TM gap above band 2 of a rectangular photonic crystal of square rods, with plane group pg

Light in the plane of an infinite crystal obeys −∇²E = (2πν)² εE, for the field perpendicular to the plane, where ν is 1 over the vacuum wavelength. The cell is spanned by perpendicular vectors of lengths 1 and 0.8. With centres in fractional coordinates, ε = 6 in squares of side 0.18 (parallel to the axes) centred at (0.2, 0.3) and (0.8, 0.8); ε = 6 in squares of side 0.08 (parallel to the axes) centred at (1/2, 0) and (1/2, 1/2); and ε = 1 elsewhere. Bound max ν₂(k) and min ν₃(k) over the Brillouin zone.

Bounds, including that on |k|, are rounded outwards (lower ones down, upper ones up). So are the percentages that bound gap/midgap, which come from the printed bounds on ν.

Wave vectors are listed in the reciprocal basis, so exp(2πi G·r) is periodic for integers G = (h, j), and |G|² = h² + 1.5625j². The squares fill f = 2×0.18²/0.8 ≈ 0.08100 and 2×0.08²/0.8 ≈ 0.01600 of the cell. So ε has mean 1.485 and Fourier coefficients 5 × Σ f F S, where F is the product of sin x/x at x = π × side × each Cartesian component of G, and S is the mean of exp(−2πi G·r) over the centres. These are the first few, with each entry calculated from unrounded values:

G | G² | F | S | coefficient
(1, 0) | 1 | 0.948, 0.990 | 0.309, −1 | 0.039
(0, 1) | 1.5625 | 0.919, 0.984 | 0, 0 | 0
(1, 1) | 2.5625 | 0.871, 0.973 | −0.905 + 0.294i, 0 | −0.319 + 0.104i
(2, 0) | 4 | 0.800, 0.958 | −0.809, 1 | −0.185
(2, 1) | 5.5625 | 0.735, 0.943 | −0.559 + 0.182i, 0 | −0.166 + 0.054i
(0, 2) | 6.25 | 0.699, 0.935 | −0.809 + 0.588i, 1 | −0.154 + 0.166i
(1, 2) | 7.25 | 0.662, 0.926 | −0.25 + 0.182i, −1 | −0.141 + 0.049i

Write [g] for a function's matrix in the kept plane waves. Ritz's method, with [ε], gives upper bounds. By Cauchy–Schwarz, multiplication by a positive g is at least the operator that is [1/g]⁻¹ on those waves and 0 on the rest. Apply that to g = c − ε, with a constant c > 6. The omitted waves then decouple and see ε = c. So replacing [ε] by c − [1/g]⁻¹ gives lower bounds, so long as each omitted wave has |k + G|² ≥ cν².

For example, at k = (1/2, 0) keep the two waves with |k + G|² = 0.25, the next having 1.8125. The better standing wave puts 0.0970 + 0.0079 of its square in the squares, so its Ritz value is ν² ≈ 0.25/(0.1049×6 + 0.8951×1), and ν₁ ≤ 0.405. For ν = 0.369, c ≈ 13.31, and the replacement's larger eigenvalue is c − 1/(0.1049×0.13680 + 0.8951×0.081235) ≈ 1.824, at most |k|²/ν² ≈ 1.836. So ν₁ ≥ 0.369 there.

Symmetry and time reversal leave 1/4 of the zone, a quadrilateral with corners Γ = (0, 0), X = (1/2, 0), Y = (0, 1/2) and S = (1/2, 1/2). There |k| ≤ 0.801, so c = (least omitted |G| − 0.801)²/0.94², rounded down, serves up to ν = 0.94. Where a coarse search puts the edges:

waves | next G² | c | ν₂ at Γ | ν₃ at S | time
15 | 6.25 | 3.26 | ≤ 0.689, no lower bound | ≤ 0.742, no lower bound | 5 ms
47 | 18.0625 | 13.4 | [0.649, 0.671] | [0.716, 0.740] | 21 ms
133 | 55.0625 | 49.5 | [0.6653, 0.6684] | [0.7346, 0.7371] | 0.1 s
353 | 140.5625 | 138 | [0.66736, 0.66795] | [0.73619, 0.73663] | 1.2 s

With 353 waves, the symmetry points and corners have:

k | vacuum ν² | ν₂ | ν₃
Γ | 0, 1 (×2) | [0.667, 0.668] | [0.834, 0.836]
X | 1/4 (×2), 29/16 (×4) | [0.407, 0.409] | [0.869, 0.871]
Y | 0.39 (×2), 1.39 (×4) | [0.491, 0.492] | [0.880, 0.882]
S | 0.64 (×4) | [0.563, 0.564] | [0.736, 0.737]

The quadratic form is convex in k. So on a triangle, the top Ritz value in the centre's two lowest states is greatest at a corner, and bounds ν₂ from above. Five triangles give ν₂ ≤ 0.7324:

corners | its ν there
Γ, (0, 1/4), (1/4, 1/4) | 0.6940, 0.6693, 0.6249
Γ, X, (1/4, 1/4) | 0.7324, 0.4432, 0.6130
(0, 1/4), Y, (1/4, 1/4) | 0.6579, 0.5451, 0.6625
(1/4, 1/4), Y, S | 0.6668, 0.5433, 0.6195
(1/4, 1/4), X, S | 0.6186, 0.4262, 0.6329

For ν₃, take the lower-bound form, replace it by its tangent in k at the centre, and add a large penalty, of rank two, on its own two lowest states there. The least eigenvalue is then at most ν₃², and concave in k, so it's least at a corner. Five triangles give ν₃ ≥ 0.6548:

corners | its ν there
Γ, Y, (1/4, 1/4) | 0.7904, 0.7585, 0.7748
Γ, X, (1/4, 1/4) | 0.7689, 0.8385, 0.7839
(1/4, 1/4), Y, S | 0.7466, 0.8327, 0.6548
(1/4, 1/4), X, (1/2, 1/4) | 0.7770, 0.8551, 0.8028
(1/4, 1/4), (1/2, 1/4), S | 0.7881, 0.7965, 0.6670

Now bisect the worst cell repeatedly, each half keeping its parent's bound if that is better.

triangles | max ν₂ ≤ | min ν₃ ≥ | gap/midgap ≥ | time
2 + 2 | 0.7846 | 0.5647 | not proved | 0.96 s
5 + 5 | 0.7324 | 0.6548 | not proved | 3.0 s
20 + 20 | 0.6690 | 0.7318 | 8.9% | 11 s
80 + 80 | 0.6680 | 0.7330 | 9.2% | 58 s

So 0.6680 < ν < 0.7330 has no TM mode. Conversely ν₂ ≥ 0.66736 at Γ and ν₃ ≤ 0.7335 at (1/2, 15/32), which encloses both edges and limits the ratio to 9.5%. Before rounding, the cutoff's uncertainty in those two levels makes up nearly all of the enclosures' combined width. Those two Ritz states hold 77% and 24% of their electric energy where ε = 6.

TE modes fill this gap: band 2 runs from below 0.47 at X to above 0.894 at Γ.

With 147 waves and other sizes:

side | max ν₂ | min ν₃
0.15, 0.05 | [0.722, 0.727] | [0.767, 0.770]
0.17, 0.07 | [0.682, 0.687] | [0.744, 0.748]
0.19, 0.09 | [0.647, 0.652] | [0.715, 0.720]
0.21, 0.11 | [0.617, 0.621] | [0.684, 0.688]

Raising ε anywhere lowers every frequency, so 0.687 < ν < 0.715 stays free of TM modes even if each side errs independently by up to 0.01.